Stability against breakup of charges (+3, −1, −2, −1) of masses (3, 1.5, 1.5, 1)

Four point charges move in continuous three-dimensional space, with H = Σ pᵢ²/2mᵢ + Σᵢ<ⱼ qᵢqⱼ/rᵢⱼ and ħ = 1. Particles 1 to 4 have charges +3, −1, −2, −1 and masses 3, 1.5, 1.5, 1. E is the bottom of the spectrum, at zero total momentum. Labels such as 12 name groups of particles. Is there a bound state, and by how much?

All bounds are rounded outwards (lower ones down, upper ones up). Percentages come from the printed numbers and, except the first trial function's, are rounded down.

By the HVZ theorem the continuum starts at the lowest breakup into two fragments. A trial energy proves binding only against lower bounds on those. A fragment with no attraction counts as 0, and a pair with attraction −g/r and ν = 1/mᵢ + 1/mⱼ has −g²/(2ν). Triples are bounded below by a verified local energy (Barta) or by their pairs. Upper bounds come from Gaussians or from their own breakups. Rounded outwards:
12: g = 3, ν = 1, energy −4.5
13: g = 6, ν = 1, energy −18
14: g = 3, ν = 4/3, energy −3.375
123: [−18.730880, −18.690228], at least 3.8% below its pair 13
124: [−6.446920, −6.435566], at least 43% below its pair 12
134: [−18.488000, −18.456957], at least 2.5% below its pair 13

The breakups are:
fragments | their charges | energy
123 + 4 | 0, −1 | [−18.730880, −18.690228]
134 + 2 | 0, −1 | [−18.488000, −18.456957]
13 + 24 | +1, −2 | −18
124 + 3 | +1, −2 | [−6.446920, −6.435566]
12 + 34 | +2, −3 | −4.5
14 + 23 | +2, −3 | −3.375
234 + 1 | −4, +3 | 0
The lowest is 123 + 4.

A first trial function is exp(−Σ aᵢⱼrᵢⱼ²), with a₁₂ = 0.34, a₁₃ = 10, a₁₄ = 0.0097 and the rest zero. Its kinetic energy is (3/2)Σaν ≈ (3/2)(0.34 × 1 + 10 × 1 + 0.0097 × 4/3) ≈ 15.53. Each ⟨1/r⟩ is √(8/(πΩ)), where Ω is the pair's resistance in a network of conductances aᵢⱼ: Ω₁₂ = 2.941, Ω₁₃ = 0.1000, Ω₁₄ = 103.1, Ω₂₃ = 3.041, Ω₂₄ = 106.0, Ω₃₄ = 103.2. The potential energy is −3 × 0.9305 − 6 × 5.046 − 3 × 0.1572 + 2 × 0.9151 + 0.1550 + 2 × 0.1571 ≈ −31.24. The total, about −15.71, is 16% short of −18.730880.

Sums of such Gaussians, with every aᵢⱼ locally optimized as a random search adds terms, under a growing cap on their widths, give in ball arithmetic the upper bounds U. Margins are relative, and rounded down.
Gaussians | U | margin below −18.730880 | below −18.690228 (no proof) | seconds
1 | −15.7576 | −15.9% | −15.7% | 0.09
3 | −18.3746 | −1.91% | −1.69% | 0.4
8 | −18.6257 | −0.562% | −0.346% | 0.9
20 | −18.684911 | −0.246% | −0.0285% | 1.9
60 | −18.689953 | −0.219% | −0.00148% | 3.9
200 | −18.690199 | −0.218% | −1.56×10⁻⁴% | 11

The best U stays 2.9×10⁻⁵ above the fragments' upper bound, with ⟨r₂₄⟩ = 73 in the last trial state. So no binding is found, though these bounds don't exclude it. A separate splitting of H into triples gives E ≥ −18.826, so the binding energy is at most 0.136.